Casimir inequalities for a spin-(1, ½, 1, ½) Heisenberg strip with four sites and one square per cell

Each cell n ∈ ℤ has spins aₙ, bₙ, cₙ and dₙ of lengths 1, ½, 1 and ½ (ħ = 1), and

H = Σₙ [aₙ·bₙ + cₙ·dₙ + aₙ·cₙ + bₙ·dₙ + cₙ·aₙ₊₁].

Bound the ground-state energy per cell, e, in exact rationals by adding angular momenta.

Bounds and percentage ranges are rounded outwards (lower ends down, upper ends up). The gap and percentages come from the printed bounds.

Averaged over n, let x = ⟨aₙ·bₙ + cₙ·dₙ⟩/2, y = ⟨aₙ·cₙ⟩, z = ⟨bₙ·dₙ⟩ and u = ⟨cₙ·aₙ₊₁⟩, so that e = 2x + y + z + u. A block here is two groups of spins, with one coupling inside each and one between them. The pairs in a group of total length A add up to [A(A + 1) − Σs(s + 1)]/2, and groups of lengths A ≥ B have a scalar product in [−B(A + 1), AB]. A block's lowest level, averaged over its images under the lattice's symmetries, is a linear inequality on the means, and a linear program combines these.

Single bonds give x ≥ −1, y ≥ −2, z ≥ −3/4 and u ≥ −2, so e ≥ −2 − 2 − 3/4 − 2 = −27/4 = −6.75.

Blocks of three spins:
- d₁·(b₁ + c₁) ≥ −½×(3/2 + 1), so x + z ≥ −5/4 (the last optimum had −7/4).
- c₁·(a₁ + a₂) ≥ −1×(2 + 1), so y + u ≥ −3 (was −4).
Then e = x + (x + z) + (y + u) ≥ −1 − 5/4 − 3 = −21/4 = −5.25. An optimal point is x = −1, y = −3/2, z = −1/4, u = −3/2.

Blocks of four spins:
- c₁·(a₁ + d₁ + a₂) ≥ −1×(5/2 + 1), so x + y + u ≥ −7/2 (was −4).
Then e = (x + y + u) + (x + z) ≥ −7/2 − 5/4 = −19/4 = −4.75. An optimal point is x = −1/2, y = −1, z = −3/4, u = −2. Such blocks of five or six gain nothing in x, y, z and u alone.

All two-group blocks of up to six among seven consecutive spins (ordered a₁, b₁, c₁, d₁, a₂, …), with 17 unknowns, stay at −19/4.

From above, take products of blocks in which two groups at full length are coupled to their least total spin. The projection theorem gives the moments, and a bond between blocks has their product. Periods of 1 and 2 cells were searched.
- Single spins, repeated every cell: point a₁, d₁ up and b₁, c₁ down. Then x = −1/2, y = −1, z = −1/4 and u = −1, so e ≤ −13/4 = −3.25.
- Pairs: nothing lower was found.
- Up to five spins, repeated every cell: couple a₁ + d₁ (spin 3/2) with b₁ + c₁ (spin 3/2) to a singlet, so that, for example, ⟨a₁·c₁⟩ = −5/3, ⟨b₁·d₁⟩ = −5/12 and ⟨a₁·b₁⟩ = −5/6. Then x = −5/6, y = −5/3, z = −5/12 and u = 0, so e ≤ −15/4 = −3.75.

Numerically, locally translation-invariant density matrices on 9 spins certify e ≥ −4.481 (3 s for the best cluster tried), and a matrix-product state of bond dimension 32 certifies e ≤ −4.395 (2 s). The gap between the rational bounds −19/4 and −15/4 is 1.00, about 23% of |e| ≈ 4.395. By the numerical bounds, the rational lower bound's own error is 26 to 36% of that gap.

The matrix-product state has x = −0.726, y = −1.250, z = −0.445 and u = −1.249 (uncertified). Its excess over −19/4 is the sum of each inequality's slack times its multiplier:

inequality | slack | multiplier | product
x + y + u ≥ −7/2 | 0.275 | 1 | 0.275
x + z ≥ −5/4 | 0.079 | 1 | 0.079

These products, from the rounded means, add up to 0.354.

With coupling J on the u bonds, e = 2x + y + z + Ju. Other blocks then matter too:
- a₁·(b₁ + c₁) ≥ −1×(3/2 + 1), so x + y ≥ −5/2.

J | optimal x, y, z, u | e ≥
0 to 1 | −1/2, −2, −3/4, −1 | −15/4 − J
1 to 4 | −1/2, −1, −3/4, −2 | −11/4 − 2J